Order of two Bloch levels at Γ in a simple cubic lattice with space group P4₁32

A particle in the infinite continuum has H = −∇² + V, with

V = 0.3 C₁ − 0.4 C₂
C₁ = sin(x + y) + sin(x − y) + cyclic
C₂ = cos x cos y cos z − sin x sin y sin z

Lengths are in units of a/2π and energies of (2πħ/a)²/2m, for a cube of side a. Reciprocal vectors G = (h, j, l) have integer entries, and |G|² = h² + j² + l².

At Bloch vector k = (0, 0, 0), sector A is even under (x, y, z) → (−y + 3π/2, −x + 3π/2, −z + 3π/2), and odd under (−y + π/2, x + 3π/2, z + π/2). Sector B is even under (−z + π/2, y + 3π/2, x + π/2), and odd under (z + π/2, −y + π/2, x + 3π/2). Bound their lowest levels, E_A and E_B, and Δ = E_B − E_A. “+ cyclic” adds the two images, under x → y → z → x, of all the terms before it in its sum.

Bounds are rounded outwards (lower ones down, upper ones up). Percentages, and bounds on Δ for this V, come from the printed numbers.

Term by term V ≥ −(0.3×6 + 0.4×2) = −2.6, and subdividing the cell proves V ≥ v = −1.19.

Sector A has symmetrized waves of kinetic energy 1, 2, 2, …, of which 14 are needed.

function | kinetic energy t | mean square
f₁ = sin x − cos y | 1 | 1
f₂ = cos x cos z + sin y sin z | 2 | 1/2
f₃ = cos x cos y sin z − sin x sin y cos z | 3 | 1/4
f₄ = sin 2z | 4 | 1/2
f₅ = cos 2x cos y + sin x cos 2y | 5 | 1/2
f₆ = sin 2x sin z − sin 2y cos z | 5 | 1/2
f₇ = sin x cos 2z + cos y cos 2z | 5 | 1/2
f₈ = cos 2x sin y sin z − cos x cos 2y cos z | 6 | 1/4
f₉ = sin 2x cos y cos z + sin x sin 2y sin z | 6 | 1/4
f₁₀ = sin 2x sin 2y | 8 | 1/4
f₁₁ = cos 2x sin 2y cos z + sin 2x cos 2y sin z | 9 | 1/4
f₁₂ = cos 2x cos y cos 2z − sin x cos 2y cos 2z | 9 | 1/4
f₁₃ = sin 2x sin y sin 2z − cos x sin 2y sin 2z | 9 | 1/4
f₁₄ = cos 2x cos 2y sin 2z | 12 | 1/8

C₁f₁ = −f₁ − 2 f₃ − f₅ + f₆
C₂f₁ = −(1/2) f₂ + (1/2) f₈ + (1/2) f₉
Vf₁ = −0.3 f₁ + 0.2 f₂ − 0.6 f₃ − 0.3 f₅ + 0.3 f₆ − 0.2 f₈ − 0.2 f₉
C₁f₃ = −(1/2) f₁ + (1/2) f₅ + (1/2) f₆ − (1/2) f₇ + (1/2) f₁₁ − (1/2) f₁₂ − (1/2) f₁₃
C₂f₃ = (1/4) f₄ − (1/4) f₁₀ + (1/4) f₁₄
Vf₃ = −0.15 f₁ − 0.1 f₄ + 0.15 f₅ + 0.15 f₆ − 0.15 f₇ + 0.1 f₁₀ + 0.15 f₁₁ − 0.15 f₁₂ − 0.15 f₁₃ − 0.1 f₁₄

So f₁ has energy θ = 1 − 0.3 = 0.7, and squared couplings (after normalization) w₂ = 0.2²/2 = 0.02, w₃ = 0.6²/4 = 0.09, w₅ = 0.3²/2 = 0.045, w₆ = 0.3²/2 = 0.045, w₈ = 0.2²/4 = 0.01 and w₉ = 0.2²/4 = 0.01. Orthogonal to f₁ and f₃, H ≥ t + v ≥ 2 − 1.19 = 0.81. So E = 0.552 is a lower bound if the Schur complement of H − E on f₁ and f₃ is nonnegative. Each other function lowers that by at most the product of its couplings over t + v − E, which leaves [[a, b], [b, c]], with
a = 0.148 − 0.02/0.258 − 0.09/3.258 − 0.02/4.258 ≥ 0.0381
c = 0.612 − 0.005/2.258 − 0.03375/3.258 − 0.0025/6.258 − 0.016875/7.258 − 0.00125/10.258 ≥ 0.5965
b = −0.15
As a > 0 and ac ≥ b², E_A ≥ 0.552. From above, f₁ + u f₃ has energy (0.7 − 0.3 u + 0.75 u²)/(1 + 0.25 u²), and u = 0.26 gives E_A ≤ 0.662.

Sector B starts at t = 1, 2, 3, …, of which 13 are needed.

function | t | mean square
g₁ = cos x + sin z | 1 | 1
g₂ = sin x sin y − cos y cos z | 2 | 1/2
g₃ = cos x sin y cos z + sin x cos y sin z | 3 | 1/4
g₄ = sin 2x cos y + sin y sin 2z | 5 | 1/2
g₅ = cos 2x sin z − cos x cos 2z | 5 | 1/2
g₆ = cos x cos 2y − cos 2y sin z | 5 | 1/2
g₇ = cos 2x cos y cos z + sin x sin y cos 2z | 6 | 1/4
g₈ = sin 2x sin y sin z − cos x cos y sin 2z | 6 | 1/4
g₉ = cos 2x sin 2y + sin 2y cos 2z | 8 | 1/2
g₁₀ = sin 2x sin 2y cos z + sin x sin 2y sin 2z | 9 | 1/4
g₁₁ = cos 2x cos 2y sin z + cos x cos 2y cos 2z | 9 | 1/4
g₁₂ = cos 2x sin y sin 2z − sin 2x cos y cos 2z | 9 | 1/4
g₁₃ = sin 2x cos 2y sin 2z | 12 | 1/8

C₁g₁ = g₁ + 2 g₃ + g₄ + g₅
C₂g₁ = −(1/2) g₂ + (1/2) g₇ − (1/2) g₈
Vg₁ = 0.3 g₁ + 0.2 g₂ + 0.6 g₃ + 0.3 g₄ + 0.3 g₅ − 0.2 g₇ + 0.2 g₈
C₁g₃ = (1/2) g₁ + (1/2) g₄ − (1/2) g₅ − (1/2) g₆ + (1/2) g₁₀ − (1/2) g₁₁ + (1/2) g₁₂
C₂g₃ = (1/4) g₉ + (1/4) g₁₃
Vg₃ = 0.15 g₁ + 0.15 g₄ − 0.15 g₅ − 0.15 g₆ − 0.1 g₉ + 0.15 g₁₀ − 0.15 g₁₁ + 0.15 g₁₂ − 0.1 g₁₃

Here θ = 1 + 0.3 = 1.3, and w₂ = 0.2²/2 = 0.02, w₃ = 0.6²/4 = 0.09, w₄ = 0.3²/2 = 0.045, w₅ = 0.3²/2 = 0.045, w₇ = 0.2²/4 = 0.01 and w₈ = 0.2²/4 = 0.01. Keeping g₁ and g₃, with E = 0.766 below 2 − 1.19:
a = 0.534 − 0.02/0.044 − 0.09/3.044 − 0.02/4.044 ≥ 0.0449
c = 0.5585 − 0.03375/3.044 − 0.005/6.044 − 0.016875/7.044 − 0.00125/10.044 ≥ 0.544
b = 0.15
As a > 0 and ac ≥ b², E_B ≥ 0.766. From above, g₁ + u g₃ has energy (1.3 + 0.3 u + 0.75 u²)/(1 + 0.25 u²), and u = −0.34 gives E_B ≤ 1.249.

So far 0.104 ≤ Δ ≤ 0.697, which already puts A lower. Now let P project on a sector's n functions of least kinetic energy, listed above or not. Ritz's upper bound ignores the rest. Schur's lower bound keeps the couplings to them, but lowers V to −1.19 among them. Aronszajn's lowers W = V + 1.19 ≥ 0 to WP(PWP)⁻¹PW, and also bounds the second level, which Temple's inequality needs.

sector | n | Ritz (upper) | Schur | Aronszajn | Temple | (upper − best lower)/splitting | time
A | 1 | 0.70 | 0.52 | 0.54 | −1.31 | 28% | 4 ms
A | 3 | 0.684 | 0.578 | 0.589 | 0.444 | 17% | 4 ms
A | 8 | 0.6245 | 0.6184 | 0.6186 | 0.5956 | 1.0% | 5 ms
A | 20 | 0.619636 | 0.619556 | 0.619557 | 0.618785 | 0.014% | 6 ms
A | 44 | 0.61956507 | 0.61956496 | 0.61956496 | 0.61956292 | 1.9×10⁻⁵% | 10 ms
B | 1 | 1.30 | 0.76 | 0.78 | no bound | 90% | 5 ms
B | 3 | 1.224 | 1.181 | 1.183 | 1.067 | 7.1% | 5 ms
B | 9 | 1.19568 | 1.19469 | 1.19472 | 1.18777 | 0.17% | 6 ms
B | 20 | 1.194881 | 1.194842 | 1.194842 | 1.194359 | 0.0068% | 6 ms
B | 44 | 1.19484638 | 1.19484630 | 1.19484630 | 1.19484450 | 1.4×10⁻⁵% | 10 ms

Hence 0.57528123 ≤ Δ ≤ 0.57528142, and A is lower. Among all the levels at this k (uncertified), E_A is shared by bands 2 to 4 and E_B is shared by bands 5 to 7.

First-order perturbation theory gives Δ = 0.6. Second order gives 0.7 − 0.02/1 − 0.09/2 − 0.09/4 − 0.02/5 ≈ 0.6085 for A, which is provably too low, by about 1.9% of |Δ|. For B it gives 1.3 − 0.02/1 − 0.09/2 − 0.09/4 − 0.02/5 ≈ 1.2085, which is provably too high, by about 2.4% of |Δ|.

With λV in place of V, second order predicts Δ ≈ 0.6 λ.

λ | predicted | certified Δ
−1 | −0.600 | [−0.561, −0.560]
0.25 | 0.150 | [0.149, 0.150]
0.5 | 0.300 | [0.296, 0.297]
1 | 0.600 | [0.575, 0.576]
2 | 1.20 | [1.04, 1.05]
4 | 2.40 | [1.74, 1.75]